Contact forces on a line: energy bounds for AABB and AAABB with masses 1 : 3

Particles on a continuous line, at zero total momentum, have H = Σpᵢ²/2mᵢ − Σgᵢⱼ δ(xᵢ − xⱼ), with ħ = 1, masses m_A = 1 and m_B = 3, and couplings g_AA = 1, g_AB = 1 and g_BB = 1. Like particles are bosons. Bound the bottom E of the spectrum of AABB and AAABB, and test its stability.

Bounds given as decimals are rounded outwards (lower ones down, upper ones up), and decimal values of ε down. Percentages come from the printed numbers.

Pairs. If the kinetic energy is shared out as Σaᵢⱼpᵢⱼ², with pᵢⱼ conjugate to xᵢ − xⱼ, each attractive pair contributes at least −g²/4a. With μ the reduced mass, the naive a = 1/[2μ(N − 1)], for N particles, drops the pairs' overall motion, and Hall and Post's a = (mᵢ + mⱼ)/(2μΣm) does not. Their optimized version also mixes spectators' momenta into each pᵢⱼ (particles are numbered alphabetically). Percentages are gaps to the best upper bound, relative to its size.
For AABB, the attractive pairs AA, AB and BB get a = (1/3, 2/9, 1/9) and E ≥ −3/4 + 4 × (−9/8) − 9/4 = −15/2 (83%), or a = (1/4, 1/3, 1/4) and E ≥ −1 + 4 × (−3/4) − 1 = −5 (22%). With p₁₂ = (p₁ − p₂)/2, p₁₃ = (p₁ − p₃)/2 − (1/5)p₂ − (9/40)p₄ and p₃₄ = (p₃ − p₄)/2, the shares can be a = (0.37814, 0.31727, 0.23735), rounded down, and E ≥ −4.867 (19%).
For AAABB, the attractive pairs AA, AB and BB get a = (1/4, 1/6, 1/12) and E ≥ 3 × (−1) + 6 × (−3/2) − 3 = −15 (103%), or a = (2/9, 8/27, 2/9) and E ≥ 3 × (−9/8) + 6 × (−27/32) − 9/8 = −153/16 (29%). With p₁₂ = (p₁ − p₂)/2, p₁₄ = (p₁ − p₄)/2 − (11/56)(p₂ + p₃) − (3/14)p₅ and p₄₅ = (p₄ − p₅)/2, the shares can be a = (0.31749, 0.26997, 0.20110), rounded down, and E ≥ −9.162 (24%).

Orderings. Cut space into the orderings of the particles, and split each contact's g into shares y and y′ for the two orderings that meet there. In one ordering, give the particles numbers u that step up by y from left to right. Completing the squares |∂ᵢΨ + 2mᵢuᵢΨ|², with Σmu shifted to 0, absorbs those shares and leaves the energy ε = −2[Σmu² − (Σmu)²/Σm], so E ≥ min ε. One choice is y = g/2. Another is Barta's, 2mᵢuᵢ = −∂ᵢ ln ψ for ψ = exp(−Σκᵢⱼ|xᵢ − xⱼ|) with κ = μg, and then ε is ψ's local energy. Mirror images are counted together.
For AABB, κ = 1/2 (AA), 3/4 (AB) and 3/2 (BB).
ordering | ε for y = g/2 | 2mu from ψ | its ε
AABB | −4 | −2, −1, 0, 3 | −4
ABAB | −19/4 | −2, −3/2, 1/2, 3 | −4
ABBA | −3 | −2, −3/2, 3/2, 2 | −19/4
BAAB | −7 | −3, −1/2, 1/2, 3 | −13/4
Halving is limited by BAAB, where u = (0, 1/2, 1, 3/2) and E ≥ −2[8 − 6²/8] = −7 (70%). Barta's choice is limited by ABBA, and gives E ≥ −19/4 (16%).
For AAABB, κ = 1/2 (AA), 3/4 (AB) and 3/2 (BB).
ordering | ε for y = g/2 | 2mu from ψ | its ε
AAABB | −8 | −5/2, −3/2, −1/2, 3/4, 15/4 | −109/16
AABAB | −73/9 | −5/2, −3/2, −3/4, 1, 15/4 | −115/16
AABBA | −52/9 | −5/2, −3/2, −3/4, 9/4, 5/2 | −133/16
ABAAB | −88/9 | −5/2, −9/4, 0, 1, 15/4 | −109/16
ABABA | −7 | −5/2, −9/4, 0, 9/4, 5/2 | −127/16
BAAAB | −13 | −15/4, −1, 0, 1, 15/4 | −91/16
Halving is limited by BAAAB, where u = (0, 1/2, 1, 3/2, 2) and E ≥ −2[31/2 − 9²/9] = −13 (76%). Barta's choice is limited by AABBA, and gives E ≥ −133/16 (12%).

Best shares. Maximizing min ε, with y + y′ ≥ g at each contact, is a convex problem, whose solution is rounded here. The last column compares its multipliers with the orderings' probabilities in the best one-term trial state, each rounded so that they add up to 1. For AABB:
ordering | y | ε | probability
AABB | 0.5, 0.519, 0.5 | −4.116 | 0.353 / 0.355
ABAB | 0.683, 0.481, 0.333 | −4.117 | 0.300 / 0.304
ABBA | 0.667, 0.5, 0.667 | −4.114 | 0.262 / 0.248
BAAB | 0.317, 0.5, 0.317 | −4.108 | 0.085 / 0.093
So E ≥ −4.117, and with six decimals in y, E ≥ −4.1147 (0.19%, 0.06 s).
For AAABB:
ordering | y | ε | probability
AAABB | 0.5, 0.5, 0.441, 0.5 | −7.424 | 0.184 / 0.190
AABAB | 0.5, 0.606, 0.559, 0.256 | −7.421 | 0.181 / 0.182
AABBA | 0.5, 0.591, 0.5, 0.744 | −7.424 | 0.323 / 0.304
ABAAB | 0.768, 0.394, 0.5, 0.245 | −7.429 | 0.143 / 0.152
ABABA | 0.755, 0.409, 0.409, 0.755 | −7.427 | 0.130 / 0.126
BAAAB | 0.232, 0.5, 0.5, 0.232 | −7.430 | 0.039 / 0.046
So E ≥ −7.430, and with six decimals in y, E ≥ −7.425 (0.24%, 0.03 s).

Upper bounds. The state exp(−Σ c × gap between neighbours) is continuous if each rate c depends only on the two groups that the gap separates, and an ordering then has weight Π1/c, as does its mirror image.
For AABB, ψ has c = 2 (A|ABB), 3 (B|AAB), 3 (AA|BB) and 7/2 (AB|AB), and the weighted mean of its ε gives E ≤ −213/52. Rates (1.9, 3.1, 3, 3.5) give −4.1028, and a sum of six such terms gives −4.1070 (0.4 s).
For AAABB, ψ has c = 5/2 (A|AABB), 15/4 (B|AAAB), 4 (AA|ABB), 19/4 (AB|AAB) and 9/2 (BB|AAA), and the weighted mean of its ε gives E ≤ −7.381. Rates (2.4, 4, 4, 4.8, 4.6) give −7.397, and a sum of six such terms gives −7.407 (2.9 s).

Result. The same method bounds the fragments, whose energies are the break-up thresholds. For AABB, −4.1147 ≤ E ≤ −4.1070. The thresholds obey E(ABB) ≥ −1.9728, E(AAB) ≥ −1.3349, E(BB) + E(AA) ≥ −1.0000 and E(AB) + E(AB) ≥ −0.7500, so AABB is stable by at least 2.1. For AAABB, −7.425 ≤ E ≤ −7.407. The thresholds obey E(AABB) ≥ −4.115, E(AAAB) ≥ −3.129, E(ABB) + E(AA) ≥ −2.223 and E(AAA) + E(BB) ≥ −1.750, and the rest are no lower than the last, so AAABB is stable by at least 3.2.